Low levels of a Green–Sellin–Zachor potential, bounded by tangent power laws

In the continuum in three dimensions, H = −½∇² + V(r) in atomic units, with V(r) = −(1 + 12/(1 + 0.5(e^(2r) − 1)))/r. A level (n,ℓ) has n radial nodes and angular momentum ℓ. Bound (0,0), (0,1), (1,0), (1,1), (2,0), (1,2), (1,3) and (3,0), with errors relative to each level's binding energy.

Bounds are rounded outwards (lower ones down, upper ones up). Errors and gaps come from the printed numbers.

Here V′ = (1/r + 24/(r(1 + e^(2r))) + 48e^(2r)/(1 + e^(2r))²)/r is positive, and V″ = −2/r³ + 96(r − 1)e^(2r)/(r²(1 + e^(2r))²) − 48/(r³(1 + e^(2r))) − 192e^(4r)/(r(1 + e^(2r))³). If V is a convex function of h(r), each tangent c + a h lies below V and bounds every level from below, by min–max. Concavity gives upper bounds. Any contact radius t is valid. The tables round the best t, and give the tangent's a and c, the level in the potential a h, and the bound that results. Errors are measured from the middle of the node count's intervals, in the last table.

For h = −1/r, rV″ + 2V′ = 96(1 − 2e^(2r)/(1 + e^(2r)))e^(2r)/(1 + e^(2r))² is negative, so V is concave in h. Then a = 1 + 24/(1 + e^(2t)) + 48t e^(2t)/(1 + e^(2t))² and c = 48e^(2t)/(1 + e^(2t))². The Coulomb levels give E ≤ c − 0.5a²/N², with N = n + ℓ + 1. This is best where t³V′ = t(1 + 24/(1 + e^(2t)) + 48t e^(2t)/(1 + e^(2t))²) equals N².
level | N | t | a | c | level of a h | upper | error
(0,0) | 1 | 0.077 | 12.996365 | 11.9291 | −84.4528 | −72.523 | 0.065%
(0,1) | 2 | 0.31 | 12.779 | 10.917 | −20.413 | −9.49 | 3.0%
(1,0) | 2 | 0.31 | 12.779 | 10.917 | −20.413 | −9.49 | 5.3%
(1,1) | 3 | 9 | 1.000 | 7×10⁻⁷ | −0.0556 | −0.055 | 92%
(2,0) | 3 | 9 | 1.000 | 7×10⁻⁷ | −0.0556 | −0.055 | 94%
(1,2) | 4 | 16 | 1.000 | 6×10⁻¹³ | −0.03125 | −0.0312 | 36%
(1,3) | 5 | 25 | 1.000000 | 9×10⁻²¹ | −0.02000000 | −0.0199999 | 0.018%
(3,0) | 4 | 16 | 1.000 | 6×10⁻¹³ | −0.0313 | −0.031 | 76%

From below, V ≥ −13/r gives E ≥ −84.5/N²: −84.5 for (0,0), −21.2 for (0,1), −21.2 for (1,0), −9.39 for (1,1), −9.39 for (2,0), −5.29 for (1,2), −3.38 for (1,3) and −5.29 for (3,0).

A validated node count gives the true levels. They are shown with the gap between the best bounds above, the uncertified mean radius, and the local power 1 + rV″/V′ there:
level | E between | envelope gap | ⟨r⟩ | power
(0,0) | −72.5699 and −72.5698 | 17% | 0.116 | −1.00
(0,1) | −9.780 and −9.779 | 120% | 0.400 | −1.10
(1,0) | −10.017 and −10.016 | 117% | 0.480 | −1.16
(1,1) | −0.6481 and −0.6480 | 1440% | 1.47 | −2.60
(2,0) | −0.9042 and −0.9041 | 1030% | 1.48 | −2.61
(1,2) | −0.04910 and −0.04909 | 10700% | 11.9 | −1.00
(1,3) | −0.02000349 and −0.02000348 | 16800% | 31.5 | −1.00
(3,0) | −0.1316 and −0.1315 | 4000% | 5.86 | −1.03

Of the seven steps between these levels in order of energy, the envelopes prove (0,0) < (1,0) and (0,1) < (2,0). Concavity in −1/r itself (Baumgartner–Grosse–Martin) puts (1,0) below (0,1) and (2,0) below (1,1), in fact by 0.24 and 0.26.